Bounds from concavity in the periodic Anderson model on the chain at n = 5/3

Spin-½ electrons move on an infinite one-dimensional lattice. Each site i also has a second orbital, labelled i′. The bonds are j–(j+1). Each site has two bonds.

  H = −Σ_bonds t T_ij + Σ_sites [U₂ d_i′ + ε′ n_i′ − v T_ii′],

with T_ij = Σ_σ (c†_iσ c_jσ + h.c.), n_i = n_i↑ + n_i↓ and d_i = n_i↑ n_i↓. Here t = 1, U₂ = 4, ε′ = −2 and v = 1.5. There are n = 5/3 electrons per site, and e is the ground-state energy per site. What do energy bounds at other values of U₂ prove about w = ⟨∂H/∂U₂⟩ per site, in any ground state at U₂ = 4?

Bounds on e and w are rounded outwards (lower ones down, upper ones up). Gaps come from the printed numbers.

Here w = ⟨d_i′⟩, averaged over equivalent terms. The ground state at U₂ = 4 is a trial state at any other U₂, so e(U₂) ≤ e(4) + (U₂ − 4)w. A lower bound at a larger U₂ therefore limits w from below, and one at a smaller U₂ from above.

Lower bounds come from Anderson's argument. In a symmetry-averaged state equivalent terms have equal means, so one cell of H − μ Σ (n_i + n_i′) has the same mean as any cluster operator h with the same total coefficient for each type of term. That mean is at least the lowest level of h over all particle numbers. The coefficients are optimized on the sites 0 1, and then on 0 1 2 3, there with T_ij and S_i·S_j allowed on further pairs (S_i the spin at i), in 10 s a point. Upper bounds are from matrix-product states of bond dimension up to 56. The gap between the two is given relative to the energy that the upper bound gains over uncorrelated sites, filled at random so as to minimize just the on-site terms.

At U₂ = 4, with sites numbered from 1 as listed, the coefficients on two sites, at μ = −0.934, round to
  h = −1.5(T_11′ + T_22′)/2 − T_12 + 4(d_1′ + d_2′)/2 − 1.066(n_1′ + n_2′)/2 + 0.934(n_1 + n_2)/2.
With 0, 1, 2, … electrons the lowest levels are about 0.00, −1.28, −2.46, −3.001, −3.001, −2.07, −0.59, 1.52, 3.74. The proved minimum gives e ≥ −3.0008 − 0.934 × 5/3 ≥ −4.558.

At U₂ = 8, the coefficients on two sites, at μ = −0.58, round to
  h = −1.5(T_11′ + T_22′)/2 − T_12 + 8(d_1′ + d_2′)/2 − 1.42(n_1′ + n_2′)/2 + 0.58(n_1 + n_2)/2.
The levels are about 0.00, −1.46, −2.79, −3.440, −3.439, −2.37, −0.66, 2.78, 6.32. The proved minimum gives e ≥ −3.4403 − 0.58 × 5/3 ≥ −4.407.

The table's other lower bounds, including all those on 4 sites, come from separate certificates that are not shown. Unless stated otherwise, what follows uses the better lower bound in each row.
U₂ | lower bound, 2 sites | lower bound, 4 sites | upper bound | uncorrelated sites | gap
0 | −5.167 | −4.970 | – | – | –
1 | −4.927 | −4.689 | – | – | –
2 | −4.757 | −4.493 | −4.469 | −4.040 | 5.6%
3 | −4.639 | −4.358 | – | – | –
4 | −4.558 | −4.265 | −4.228 | −3.709 | 7.1%
6 | −4.461 | −4.151 | – | – | –
8 | −4.407 | −4.087 | −4.039 | −3.449 | 8.1%
12 | −4.352 | −4.021 | – | – | –
16 | −4.323 | −3.987 | – | – | –

The chords from U₂ = 4 are:
  to 0: w ≤ (−4.228 + 4.970)/4 ≤ 0.186
  to 1: w ≤ (−4.228 + 4.689)/3 ≤ 0.154
  to 2: w ≤ (−4.228 + 4.493)/2 ≤ 0.133
  to 3: w ≤ (−4.228 + 4.358) ≤ 0.130
  to 6: w ≥ (−4.151 + 4.228)/2 ≥ 0.038
  to 8: w ≥ (−4.087 + 4.228)/4 ≥ 0.035
  to 12: w ≥ (−4.021 + 4.228)/8 ≥ 0.025
  to 16: w ≥ (−3.987 + 4.228)/12 ≥ 0.020
So 0.038 ≤ w ≤ 0.130, from U₂ = 6 and 3. The trial state has 0.082 (uncertified). With two sites the range is −0.008 to 0.233.

At U₂ = 2 the best chords go to 3 and 1: w ≥ (−4.358 + 4.469) ≥ 0.111 and w ≤ (−4.469 + 4.689) ≤ 0.220, against 0.170 in the trial state.
At U₂ = 8 the best chords go to 16 and 6: w ≥ (−3.987 + 4.039)/8 ≥ 0.006 and w ≤ (−4.039 + 4.151)/2 ≤ 0.056, against 0.026 in the trial state.
Thus w falls by at least 0.055 from U₂ = 2 to 8. Concavity also fills in the table: e(5) is at least the average of −4.265 and −4.151, so at least −4.208, and at most −4.228 + 1 × (0.130) ≤ −4.098.